Free energy of the spin-½ XXZ model on the diamond lattice with two types of bond at T = 16

The infinite diamond lattice has sites A and B in each cell (x,y,z). With a bare letter meaning cell 0, the bonds of type 1 are the translates of A–B and A–B(−1,0,0); those of type 2 are the translates of A–B(0,−1,0) and A–B(0,0,−1). Each site has Pauli matrices X, Y, Z, and H is the sum of −XᵢXⱼ − YᵢYⱼ − 4 ZᵢZⱼ over bonds of type 1 and −2 XᵢXⱼ − 2 YᵢYⱼ − 8 ZᵢZⱼ over bonds of type 2. Bound f = −T ln tr e^(−H/T) per site.

Bounds are rounded outwards (lower ones down, upper ones up). Gaps and their scale Δ come from the printed numbers, and Δ is rounded up.

Cover the lattice with copies of a tile of N sites. The product of their Gibbs states gives Nf ≤ −T ln tr e^(−H_tile/T) + ⟨cut bonds⟩ (Gibbs–Bogoliubov).

The tile 1 = B, 2 = A(0,1,0) has these levels, with Sᶻ = ΣZᵢ/2.
Sᶻ = 0: on ↑↓, ↓↑, [8, −4; −4, 8] gives 4, 12
Sᶻ = ±1: −8
The trace is 2e^(1/2) + e^(−1/4) + e^(−3/4) ≈ 4.5486, and the cut bonds average zero, so f ≤ −12.1185.

The tile 1 = B, 2 = A(0,1,0), 3 = B(0,−1,1), 4 = A(0,0,1), repeated by (1,0,0), (0,1,0) and (0,0,2), has these levels.
Sᶻ = 0: on ↑↑↓↓, ↑↓↑↓, ↑↓↓↑, ↓↑↑↓, ↓↑↓↑, ↓↓↑↑, [−8, 0, 0, 0, −4, 0; 0, 24, −4, −4, 0, −4; 0, −4, 8, 0, −4, 0; 0, −4, 0, 8, −4, 0; −4, 0, −4, −4, 24, 0; 0, −4, 0, 0, 0, −8] gives −8.558, 8 − 4√17, 4.860, 8, 8 + 4√17, 27.697
Sᶻ = ±1: on ↑↑↑↓, ↑↑↓↑, ↑↓↑↑, ↓↑↑↑, [8, −4, 0, −4; −4, −8, 0, 0; 0, 0, −8, −4; −4, 0, −4, 8] gives −2 − 2√13, 2 − 2√29, −2 + 2√13, 2 + 2√29
Sᶻ = ±2: −24
With them unrounded, the trace is 2e^(3/2) + 2e^(0.58) + 2e^(0.55) + e^(0.53) + e^(0.53) + … ≈ 23.47, so f ≤ −12.6228.

These are the bounds from the tiles found to keep the most squared coupling, with times that leave out that search.
N | bonds kept | f ≤ | time
2 | 1 of 4 | −12.1185 | <0.01 s
4 | 3 of 8 | −12.6228 | <0.01 s
6 | 5 of 12 | −12.7911 | 0.01 s
8 | 7 of 16 | −12.8752 | 0.02 s
10 | 9 of 20 | −12.9257 | 0.09 s
12 | 11 of 24 | −12.9594 | 1 s

Now order the sites by z, then y, then x, then letter. Give each a shield, a few earlier sites, and let h be its bonds to earlier sites. By strong subadditivity, f is at least the mean over sites of ⟨h⟩ − T[S(site and shield) − S(shield)]. Each term alone is at least −T ln λmax(R), where R is e^(−h/T) traced over the site.
A has the earlier neighbours B(−1,0,0), B(0,−1,0), B(0,0,−1), and R has eigenvalues 2.069 (×2), 2.160 (×2), 2.637 (×2), 3.814 (×2). Its shield then grows by B(0,1,−1), B(1,−1,0).
B has the earlier neighbour A, and R = 2.069. Its shield then grows by B(0,1,−1), B(1,−1,0), B(1,0,−1), B(−1,0,0).
So −8 ln(3.814 × 2.069) gives f ≥ −16.53. The Markov entropy decomposition instead minimizes that mean over density matrices that agree wherever their images under H's symmetries overlap, with shields grown to k sites. Its gap to the best tiling's f ≤ −12.9594 is given relative to Δ = 3.02, the most that the best lower bound lets f lie below −T ln 2.
k | unknown averages | f ≥ | gap/Δ | time
1 | 16 | −15.5764 | 87% | 0.2 s
2 | 18 | −14.8176 | 62% | 0.1 s
3 | 33 | −14.6697 | 57% | 0.2 s
4 | 120 | −14.2212 | 42% | 0.5 s
5 | 500 | −14.1075 | 38% | 3 s

These are some uncertified averages in the density matrices that attain those bounds, with a dash where none of them holds the sites.
average | k = 1 | k = 2 | k = 5
⟨XX⟩ on A, B | 0.035 | 0.013 | 0.027
⟨ZZ⟩ on A, B | 0.456 | 0.597 | 0.460
⟨XX⟩ on A, B(0,−1,0) | 0.013 | 0.042 | 0.041
⟨ZZ⟩ on A, B(0,−1,0) | 0.755 | 0.606 | 0.575
⟨ZZ⟩ on B(−1,0,0), B(0,−1,0) | 0.602 | 0.775 | 0.396
⟨ZZ⟩ on B(0,−1,0), B(0,0,−1) | 0.996 | 0.597 | 0.422
⟨ZZ⟩ on A, B(0,1,−1) | – | 0.998 | 0.526

With translations as the only lattice symmetry, k = 4 gives −14.3374. For comparison, the high-temperature series −T ln 2 − 45T⁻¹ + 36T⁻² + (1457/2)T⁻³ is no bound. It is set beside the bounds on f here.
T | k = 4 ≥ | tiles ≤ | series
64 | −45.070 | −44.868 | −45.053
32 | −23.626 | −23.171 | −23.530
16 | −14.222 | −12.959 | −13.584
8 | −12.061 | −8.796 | −9.185
4 | −12.001 | −7.642 | −0.390